Anisotropic chiral Rabi model: which of two sectors lies lower

A doublet (σz = ±1, σ₊ = σ₋† = |↑⟩⟨↓|) couples to untruncated oscillators a and b. In units of a's quantum,
H = a†a + b†b + 2.5σz + 0.8(aσ₊ + a†σ₋) + 0.6(b†σ₊ + bσ₋).
E₁ is the lowest energy among the states that H connects to |0,0,↓⟩ (no quanta in a, none in b), and E₂ the same for |0,0,↑⟩. Enclose E₂ − E₁.

Bounds are rounded outwards (lower ones down, upper ones up), and pivots are rounded down. Gaps come from the printed numbers.

First sector. aσ₊ annihilates |0,0,↓⟩, and b†σ₊ and a†σ₋ alternately generate |0,0,↓⟩, |0,1,↑⟩, |1,1,↓⟩, |1,2,↑⟩, |2,2,↓⟩, …. In this chain d(n) = ⟨n|H|n⟩ and β(n) = ⟨n−1|H|n⟩², counting sites from 0.
|j,j,↓⟩: d(2j) = j + j − 2.5 = 2j − 2.5, β(2j) = 0.64j.
|j,j+1,↑⟩: d(2j+1) = j + (j+1) + 2.5 = 2j + 3.5, β(2j+1) = 0.36(j+1).
Thus d = −2.5, 3.5, −0.5, 5.5, 1.5, 7.5, 3.5, 9.5, … and β = 0, 0.36, 0.64, 0.72, 1.28, 1.08, 1.92, 1.44, ….

Second sector. bσ₋ annihilates |0,0,↑⟩, and a†σ₋ and b†σ₊ alternately generate |0,0,↑⟩, |1,0,↓⟩, |1,1,↑⟩, |2,1,↓⟩, |2,2,↑⟩, ….
|j,j,↑⟩: d(2j) = j + j + 2.5 = 2j + 2.5, β(2j) = 0.36j.
|j+1,j,↓⟩: d(2j+1) = (j+1) + j − 2.5 = 2j − 1.5, β(2j+1) = 0.64(j+1).
Thus d = 2.5, −1.5, 4.5, 0.5, 6.5, 2.5, 8.5, 4.5, … and β = 0, 0.64, 0.36, 1.28, 0.72, 1.92, 1.08, 2.56, ….

In the first sector, ψ = (20, −2, 1) has Σψ² = 405 and Σdψ² = −1000 + 14 − 0.5 = −986.5, and the links subtract 2(40√0.36 + 2√0.64) ≥ 51.2, so ⟨H⟩ ≤ (−986.5 − 51.2)/405 ≤ −2.562. For any weight q > 0, a link can lower the energy by at most qψ(n)² + (β/q)ψ(n−1)², by a completed square. So H ≥ diag R, with R(n) = d(n) − q(n) − β(n+1)/q(n+1) and q(0) = 0. In the second sector, q(2j) = 0.8j and q(2j+1) = 0.8(j+1) give
R(2j) = 2j + 2.5 − 0.8j − 0.8 = 1.2j + 1.7,
R(2j+1) = 2j − 1.5 − 0.8(j+1) − 0.45 = 1.2j − 2.75.
Beyond site 3, R(n) ≥ R(5) = −0.35 ≥ x = −1.718, so there the pivots of H − x, eliminated inwards by p(n) = d(n) − x − β(n+1)/p(n+1), are at least q(n). From q(4) = 1.6, rounding down:
p(3): 2.218 − 0.72/1.6 → 1.768
p(2): 6.218 − 1.28/1.768 → 5.494
p(1): 0.218 − 0.36/5.494 → 0.152
p(0): 4.218 − 0.64/0.152 → 0.007
All are positive, so E₂ ≥ −1.718 > −2.562 ≥ E₁.

Conversely, for E₂, ψ = (4, −20, 2, −1) has Σψ² = 421 and Σdψ² = 40 − 600 + 18 + 0.5 = −541.5, and the links subtract 2(80√0.64 + 40√0.36 + 2√1.28) ≥ 180.52, so ⟨H⟩ ≤ (−541.5 − 180.52)/421 ≤ −1.715. For E₁, q(2j) = 1.6j and q(2j+1) = 1.6(j+1) give
R(2j) = 2j − 2.5 − 1.6j − 0.225 = 0.4j − 2.725,
R(2j+1) = 2j + 3.5 − 1.6(j+1) − 0.4 = 0.4j + 1.5.
Beyond site 3, R(n) ≥ R(4) = −1.925 ≥ x = −2.564, and from q(4) = 3.2:
p(3): 8.064 − 1.28/3.2 → 7.664
p(2): 2.064 − 0.72/7.664 → 1.97
p(1): 6.064 − 0.64/1.97 → 5.739
p(0): 0.064 − 0.36/5.739 → 0.001
Hence 0.844 ≤ E₂ − E₁ ≤ −1.715 + 2.564 = 0.849.

With more digits, and the two gaps' sum relative to the splitting of about 0.847:
last site kept | E₁ | E₂ | both gaps/splitting | decided | time
1 | [−2.5636, −2.5594] | [−2.09, −1.65] | 0.52 | yes | 7 ms
2 | [−2.56300, −2.56258] | [−1.7182, −1.7099] | 0.010 | yes | 6 ms
3 | [−2.5627433, −2.5627349] | [−1.7173, −1.7156] | 0.0020 | yes | 7 ms
4 | [−2.56274181, −2.56274141] | [−1.715955, −1.715925] | 3.6e-5 | yes | 7 ms
So 0.846786 ≤ E₂ − E₁ ≤ 0.846817 from the last row, against 1 without the coupling. The last row's upper states have ⟨a†a⟩ ≈ 0.00181, ⟨b†b⟩ ≈ 0.0126 and ⟨σz⟩ ≈ −0.978, against ⟨a†a⟩ ≈ 0.969, ⟨b†b⟩ ≈ 0.0140 and ⟨σz⟩ ≈ −0.910 (uncertified).

With the couplings scaled by λ:
λ | E₂ − E₁
0.25 | [0.990, 0.991]
0.5 | [0.960, 0.961]
0.75 | [0.912, 0.913]
1 | [0.846, 0.847]
1.25 | [0.766, 0.767]
1.5 | [0.672, 0.673]
2 | [0.457, 0.458]